SU(2) electrons at fillings 1/2, 3/5 and 4/3 of the n = 2 Landau level, between two metal gates

Electrons with two degenerate flavours on the infinite plane are confined to the n = 2 Landau level, with ν particles per flux quantum. Lengths are in magnetic lengths ℓ, and energies in e²/ℓ. Metal planes lie at distance 0.8 on both sides. The pair potential is v(r) = Σⱼ (−1)ʲ/√(r² + 2.56j²), summed over all integers j, with transform v̂(k) = 2π tanh(0.8k)/k. The level's form factor is F = 1 − x + (1/8)x², with x = k². We bound ε, the least interaction energy per particle less the uniform mean field, over all flavour states, in this projected model.

Bounds are rounded outwards: lower ones and their terms down, and upper ones (the trial states' energies) up. Gaps and percentages come from the printed numbers.

The guiding centres Rⱼ have a structure factor s = ⟨|Σⱼ exp(ik·Rⱼ)|²⟩/N ≥ 0, averaged over angles and without the mean density's peak. Write x = k² and [f] = ∫s f exp(−x/2) dx. A particle has on average aₘ = 2ν − 2(−1)ᵐ + [Lₘ] ≥ 0 partners of relative angular momentum m, with Laguerre's Lₘ(x). Swapping a pair's flavours gives −(−1)ᵐ, so the SU(2) generators' structure factor, also nonnegative, has moments [Lₘ]′ = 3 − (3/2)aₘ for even m and −3 + (1/2)aₘ for odd m. Pairs of holes can't be negative in number either, so aₘ ≥ 12 − 12/ν for odd m and 4 − 4/ν for even m. With U = (1 − x + (1/8)x²)² v̂/(4π), ε = ε₀ + [U]/2, where ε₀ = −½∫U exp(−x/2) dx = −0.19771, rounded down. Since s ≥ 0, any W ≤ U has [W] ≤ [U], and any Y ≥ 0 has [Y] ≥ 0. A certificate is a W whose moment the constraints bound from below. Interval arithmetic proves each inequality for all x > 0.

ν = 1/2.
W = 0.05265L₀ − 0.00005L₁ + 0.03375L₂ + 0.0516L₄ + 0.0054L₅ = 0.14335 − 0.30085x + 0.39735x²/2 − 0.2604x³/6 + 0.0786x⁴/24 − 0.0054x⁵/120 ≤ U
Y = 0.0001L₀ − 0.0001L₁ + 0.0001L₂ = 0.0001 − 0.0001x + 0.0001x²/2 ≥ 0

x | 0.5 | 1.2 | 2.4 | 4 | 7.8 | 9.6 | 17.6
U | 0.1022 | 0.0001 | 0.1261 | 0.2304 | 0.1134 | 1.357 | 58.17
W | 0.0374 | 0.0001 | 0.0708 | 0.1335 | 0.1118 | 1.314 | 58.03
Y | 0.0001 | 0.0001 | 0.0001 | 0.0005 | 0.0024 | 0.0037 | 0.0138

So [W] − [Y]′ = 0.2644 − 0.2867ν + 0.0528a₀ + 0.0339a₂ + 0.0516a₄ + 0.0054a₅, and ε ≥ −0.19771 + 0.06052 = −0.13719.

ν = 3/5.
W = 0.0519L₀ + 0.03355L₂ + 0.051L₄ + 0.005L₅ = 0.14145 − 0.2961x + 0.38955x²/2 − 0.254x³/6 + 0.076x⁴/24 − 0.005x⁵/120 ≤ U
Y = 0.0002L₀ + 0.0001L₂ = 0.0003 − 0.0002x + 0.0001x²/2 ≥ 0

x | 0.5 | 1.2 | 2.4 | 4 | 7.6 | 9.6 | 19
U | 0.1022 | 0.0001 | 0.1261 | 0.2304 | 0.0680 | 1.357 | 84.24
W | 0.0370 | −0.0001 | 0.0692 | 0.1321 | 0.0662 | 1.294 | 83.98
Y | 0.0002 | 0.0001 | 0.0001 | 0.0003 | 0.0017 | 0.0030 | 0.0146

So [W] − [Y]′ = 0.262 − 0.2829ν + 0.0522a₀ + 0.0337a₂ + 0.051a₄ + 0.005a₅, and ε ≥ −0.19771 + 0.04613 = −0.15158.

ν = 4/3.
W = 0.051L₀ + 0.033L₂ + 0.05L₄ + 0.005L₅ = 0.139 − 0.291x + 0.383x²/2 − 0.25x³/6 + 0.075x⁴/24 − 0.005x⁵/120 ≤ U

x | 0.5 | 1.2 | 2.5 | 4 | 7.5 | 9.5 | 15 | 20.4
U | 0.1022 | 0.0001 | 0.1393 | 0.2304 | 0.0503 | 1.237 | 25.65 | 118
W | 0.0364 | −0.0001 | 0.0753 | 0.1297 | 0.0492 | 1.163 | 24.80 | 114

So [W] ≥ 0.03633 + 0.051(a₀ − 1) + 0.033(a₂ − 1) + 0.05(a₄ − 1) + 0.005(a₅ − 3), and ε ≥ −0.19771 + 0.01816 = −0.17955.

Upper bounds come from Hartree–Fock states with full flavours and one partly filled. Uniform occupation f of a flavour gives its particles fε₀. Each crystal starts as named and is iterated towards self-consistency, which changes its pattern where marked. One crystal that converged poorly is left out.

State | ν = 1/2 | ν = 3/5 | ν = 4/3
uniform occupation | −0.0988 | −0.1186 | −0.1647
stripes | −0.1176 (period 6.2) | −0.1330 (period 6.2) | −0.1702 (period 6.1)
triangular Wigner crystal | −0.1074 (relaxed to another pattern) | – | −0.1664
triangular crystal of 2-particle bubbles | −0.1097 | −0.1312 (of holes) | −0.1709
triangular crystal of 3-particle bubbles | −0.1154 | −0.1334 (of holes) | −0.1704
triangular crystal of 4-particle bubbles | −0.1147 | −0.1300 (of holes) | −0.1680

Optimized lower bounds follow, first from the pair constraints up to a given m, and last with one group of them left out.

Constraints | ν = 1/2 | ν = 3/5 | ν = 4/3 | Time
s ≥ 0 alone | −0.1978 | −0.1978 | −0.1978 | –
m ≤ 1 | −0.1978 | −0.1978 | −0.1978 | 0.1 s
m ≤ 3 | −0.1978 | −0.1978 | −0.1978 | 0.1 s
m ≤ 5 | −0.1366 | −0.1509 | −0.1790 | 0.1 s
m ≤ 7 | −0.1366 | −0.1509 | −0.1790 | 0.1 s
m ≤ 11 | −0.1364 | −0.1508 | −0.1790 | 0.2 s
m ≤ 15 | −0.1364 | −0.1508 | −0.1790 | 0.2 s
m ≤ 19 | −0.1364 | −0.1507 | −0.1790 | 0.3 s
m ≤ 19 without aₘ ≥ 0 | −0.1978 | −0.1978 | −0.1790 | –
m ≤ 19 without the flavour channel | −0.1364 | −0.1507 | −0.1790 | –
m ≤ 19 without hole pairs | – | – | −0.1978 | –

With gaps relative to the best trial energy:
At ν = 1/2, −0.1364 ≤ ε ≤ −0.1176 (16%); at maximal polarization, the pair constraints of the one partly filled flavour give ε ≥ −0.1357.
At ν = 3/5, −0.1507 ≤ ε ≤ −0.1334 (13%); at maximal polarization, the pair constraints of the one partly filled flavour give ε ≥ −0.1465.
At ν = 4/3, −0.1790 ≤ ε ≤ −0.1709 (4.7%); at maximal polarization, the pair constraints of the one partly filled flavour give ε ≥ −0.1749.

The first amplitudes at the relaxations' optima are uncertified, and 0 means under 0.0005.

m | 0 | 1 | 2 | 3 | 4 | 5 | 6 | 7
pseudopotential Vₘ | 0.131 | 0.0318 | 0.0722 | 0.0380 | 0.0820 | 0.0248 | 0.0104 | 0.00484
ν = 1/2: aₘ with pair constraints | 0 | 2.18 | 0 | 0.48 | 0 | 0 | 2.15 | 3.16
in the best trial state | 0 | 1.96 | 0 | 1.29 | 0 | 1.61 | 0 | 1.96
ν = 3/5: aₘ with pair constraints | 0 | 2.52 | 0 | 1.32 | 0 | 0 | 3.25 | 2.34
in the best trial state | 0 | 2.36 | 0 | 1.91 | 0 | 2.00 | 0 | 2.34
ν = 4/3: aₘ with pair constraints | 1.00 | 4.38 | 1.00 | 3.94 | 1.00 | 3.00 | 3.12 | 3.55